A renormalized lower bound for the spin-1 Heisenberg chain with single-ion anisotropy and a field along z

Each site n ∈ ℤ has a spin Sₙ of length 1 (ħ = 1), and

H = Σₙ [Sₙ·Sₙ₊₁ − (Sᶻₙ)² − 1.5 Sᶻₙ].

Bound the ground-state energy per site, e, by consistent marginals that a matrix-product tensor compresses.

Bounds are rounded outwards (lower ones down, upper ones up). Gaps come from the printed numbers.

Turning every second spin by π about z makes the summand −SˣₙSˣₙ₊₁ − SʸₙSʸₙ₊₁ + SᶻₙSᶻₙ₊₁ − (Sᶻₙ)² − 1.5 Sᶻₙ, and all below is in that frame. Take the matrix-product state with A(+) = [[8, 5], [−5, 0]], A(0) = [[−7, 2], [−2, −2]] and A(−) = [[5, −5], [5, −4]]. On the entries 11, 12, 22 of a symmetric M, its transfer map M → ΣAMAᵀ is [[138, 2, 54], [−1, −60, 16], [54, −32, 20]], with leading eigenvalue 158.77. Contracting with the left and right fixed points [[0.723, −0.017], [−0.017, 0.277]] and [[0.723, 0.017], [0.017, 0.277]] (shown rounded) gives ⟨SˣₙSˣₙ₊₁⟩ = 0.5372, ⟨SʸₙSʸₙ₊₁⟩ = 0.2574, ⟨SᶻₙSᶻₙ₊₁⟩ = −0.2988, ⟨(Sᶻₙ)²⟩ = 0.7171 and ⟨Sᶻₙ⟩ = 0.2388, so e ≤ −2.168. Bond dimension χ = 48 gives e ≤ −2.230. The best product state found has −2.000, which puts the correlation energy at about 0.230. Gaps to −2.230, in brackets below, are fractions of that.

Minimizing the energy over density matrices of a window whose left and right marginals agree gives e ≥ −2.733 on 2 sites (219%), −2.357 on 3 (55%), −2.282 on 4 (23%) and −2.281 on 5 (22%), the last in 1 s.

Beyond four sites, keep only ω = (1⊗W⊗1)ρ(1⊗W⊗1)ᵀ, of side 9χ², where W sends the inner spins to the product of their matrices: ++ → [[39, 40], [−40, −25]], +0 → [[−66, 6], [35, −10]], +− → [[65, −60], [−25, 25]], 0+ → [[−66, −35], [−6, −10]], 00 → [[45, −18], [18, 0]], 0− → [[−25, 27], [−20, 18]], −+ → [[65, 25], [60, 25]], −0 → [[−25, 20], [−27, 18]], −− → [[0, −5], [5, −9]], and so on. If R and L multiply in one more spin's matrix on the right and on the left, the next length's ω′ ⪰ 0 has tr_right ω′ = (1⊗R)ω(1⊗R)ᵀ and tr_left ω′ = (L⊗1)ω(L⊗1)ᵀ. The state is also averaged over the rotation by π about z, which the four-site ρ must respect. The true state meets all these conditions whatever the tensor, so each entry below is a lower bound on e. A column ends when it stalls, closes the gap or grows costly.

sites | side of ρ | the tensor above | a χ = 3 tensor with energy −2.208
6 | 729 | −2.266 (16%), 0.1 s | −2.255 (11%), 1 s
8 | 6561 | −2.262 (14%), 0.2 s | −2.247 (7.4%), 3 s
12 | 3¹² | −2.262 (14%), 0.4 s | −2.244 (6.1%), 9 s
16 | 3¹⁶ | not run | −2.244 (6.1%), 18 s
24 | 3²⁴ | not run | −2.244 (6.1%), 24 s

Compression leaves a gap of 0.014 at best in this table, 3.6 times smaller than the 0.051 of five full sites. A random χ = 2 tensor gives −2.275 (20%) on 12 sites. Altogether −2.244 ≤ e ≤ −2.230. The lower bound comes from the table's entry for 24 sites and χ = 3, and the upper from the state with χ = 48, by separate certificates that are not printed.

uncertified mean, in the turned frame | optimum on 24 sites, χ = 3 | a trial state of large χ
SˣₙSˣₙ₊₁ | 0.3431 | 0.3312
SʸₙSʸₙ₊₁ | 0.3543 | 0.3040
SᶻₙSᶻₙ₊₁ | −0.4929 | −0.5477
(Sᶻₙ)² | 0.8051 | 0.8299
Sᶻₙ | 0.1651 | 0.1448